Entropy of multiple bonds with restricted valence on the square lattice

Each edge of the infinite square lattice has a bond order from 0 to 2, and the four orders at a vertex must sum to 2, 3 or 7. All such assignments have weight 1. Bound κ = lim Z^(1/N), where Z sums these weights on a rectangle of N vertices, with the outgoing edges free. The entropy per vertex is ln κ.

Bounds are rounded outwards (lower ones down, upper ones up), and the gaps between them come from the printed numbers.

Let λₙ and μₙ be the growth factors of Z per row on an open strip and on a cylinder, with rows of n vertices. Building Z column by column instead uses a matrix S that is symmetric, because the weights are mirror symmetric. Rayleigh's principle for S, with half of a strip as trial vector, gives κ^(n−m) ≥ λₙ/λₘ for even m < n, and tr Sⁿ gives κⁿ ≤ μₙ for even n (Calkin–Wilf).

Each growth factor is the top eigenvalue of a transfer matrix T, in which a row stands for the n edges that lead to the next. Rows equivalent under spatial symmetry form one class. Entry (i, j) sums the weights of all rows of class j that can follow one of class i. Rows that are forbidden, or that nothing can follow, are left out.

With no vertices a row is one free edge, so λ₀ = 3.
Strip of 1, on 0, 1, 2: T = [5 5 3; 5 3 2; 3 2 2] has the characteristic factor x³ − 10x² − 7x + 7, so λ₁ ≈ 10.598.
Strip of 2, on 00, 01, 02, 11, 12, 22: T = [9 16 8 9 12 5; 8 13 9 6 8 2; 4 9 9 3 5 1; 9 12 6 5 4 2; 6 8 5 2 3 1; 5 4 2 2 2 2] maps (32, 26, 17, 23, 15, 10) to (1277, 1025, 669, 897, 586, 394), so 897/23 ≤ λ₂ ≤ 1277/32. Numerically, λ₂ ≈ 39.442.
Cylinder of 2, joined both ways round, on 00, 01, 02, 11, 12, 22: T = [5 6 0 5 4 3; 3 5 2 2 3 1; 0 2 5 0 1 0; 5 4 0 3 2 2; 2 3 1 1 2 0; 3 2 0 2 0 2] maps (39, 24, 6, 29, 14, 17) to (591, 366, 92, 440, 213, 257), so 257/17 ≤ μ₂ ≤ 92/6. Numerically, μ₂ ≈ 15.190.
Strip of 3, on 000, 001, 002, 010, 011, 012, 020, 021, 022, 101, 102, 111, 112, 121, 122, 202, 212, 222: T = [16 30 16 12 30 22 5 16 14 12 10 16 20 12 20 1 5 8; 15 20 10 15 27 15 8 19 13 5 6 10 10 10 12 3 3 3; 8 10 8 11 15 9 7 13 9 5 10 5 9 4 5 4 5 2; 12 30 22 5 16 14 5 8 4 16 20 12 20 5 8 5 8 4; 15 27 15 8 19 13 4 7 7 10 10 10 12 4 7 3 3 2; 11 15 9 7 13 9 2 7 6 5 9 4 5 3 3 5 2 0; 5 16 14 5 8 4 8 12 4 12 20 5 8 4 2 8 4 0; 8 19 13 4 7 7 6 6 3 10 12 4 7 1 2 3 2 1; 7 13 9 2 7 6 2 3 4 4 5 3 3 2 4 2 0 1; 12 10 10 16 20 10 12 20 8 1 6 5 6 8 6 2 2 1; 5 6 10 10 10 9 10 12 5 3 6 3 7 3 3 2 2 1; 16 20 10 12 20 8 5 8 6 5 6 8 6 4 4 2 1 2; 10 10 9 10 12 5 4 7 3 3 7 3 3 2 2 2 1 1; 12 20 8 5 8 6 4 2 4 8 6 4 4 0 2 1 2 0; 10 12 5 4 7 3 1 2 4 3 3 2 2 1 1 1 1 1; 1 6 8 5 6 10 8 6 4 2 4 2 4 1 2 3 1 0; 5 6 10 8 6 4 4 4 0 2 4 1 2 2 2 1 0 1; 8 6 4 4 4 0 0 2 2 1 2 2 2 0 2 0 1 2] maps (54, 43, 28, 44, 38, 25, 27, 25, 17, 33, 22, 33, 21, 23, 15, 14, 14, 10) to (7897, 6284, 4084, 6376, 5625, 3661, 4017, 3599, 2438, 4828, 3165, 4830, 3120, 3316, 2207, 2081, 2025, 1463), so 2438/17 ≤ λ₃ ≤ 4017/27. Numerically, λ₃ ≈ 146.19.
Cylinder of 3, on 000, 001, 002, 011, 012, 022, 111, 112, 122, 222: T = [4 12 9 12 18 3 4 12 9 4; 4 11 9 10 14 3 4 9 6 2; 3 9 4 8 10 6 3 4 4 0; 4 10 8 9 12 2 3 6 4 1; 3 7 5 6 9 4 1 3 1 0; 1 3 6 2 8 1 0 1 1 0; 4 12 9 9 6 0 4 6 3 2; 4 9 4 6 6 1 2 2 2 0; 3 6 4 4 2 1 1 2 0 1; 4 6 0 3 0 0 2 0 3 0] maps (33, 28, 20, 24, 16, 9, 24, 16, 11, 9) to (1674, 1435, 1017, 1219, 802, 449, 1203, 815, 549, 453), so 449/9 ≤ μ₃ ≤ 1435/28. Numerically, μ₃ ≈ 50.715.

Each eigenvalue lies between a Rayleigh quotient and the largest ratio (Tv)ᵢ/vᵢ of a positive vector (Collatz–Wielandt), and what follows uses those enclosures unrounded, or the exact values. The table skips some odd n, takes the best m, and gives the least gap so far in ln κ over the entropy, Δ ≈ 1.31 per vertex.
n | m | κ ≥ | κ ≤ | gap/Δ | time
1 | 0 | 3.5327 | – | – | <0.01 s
2 | 0 | 3.6259 | 3.8975 | 5.5% | <0.01 s
3 | 2 | 3.7065 | – | 3.8% | <0.01 s
4 | 2 | 3.7087 | 3.7165 | 0.16% | <0.01 s
5 | 4 | 3.7107 | – | 0.12% | <0.01 s
6 | 4 | 3.71083 | 3.71121 | 0.0078% | 0.01 s
8 | 6 | 3.710921 | 3.710947 | 0.00053% | 0.1 s
10 | 8 | 3.7109268 | 3.7109287 | 3.9×10⁻⁵% | 1 s
12 | 10 | 3.71092717 | 3.71092733 | 3.3×10⁻⁶% | 14 s

Parity matters here: λ₂/λ₁ = 3.722 exceeds κ and μ₃^(1/3) = 3.7015 is below κ. The trial vector may also weight the states 0, 1, 2 along each side of the strip: (7, 6, 4) lifts √(λ₂/λ₀) from 3.6259 to 3.7066, and (2, 2, 1) lifts √(λ₄/λ₂) from 3.708727 to 3.710886.

Altogether 1.311281756 ≤ ln κ ≤ 1.311281800. With activities exp(∓0.0005/2) for state 2, μ₁₂ gives κ ≤ 3.71063879 and κ ≤ 3.71121597. By convexity, with κ ≥ 3.71092717, its share ρ of the edges obeys 0.15542 ≤ ρ ≤ 0.15565.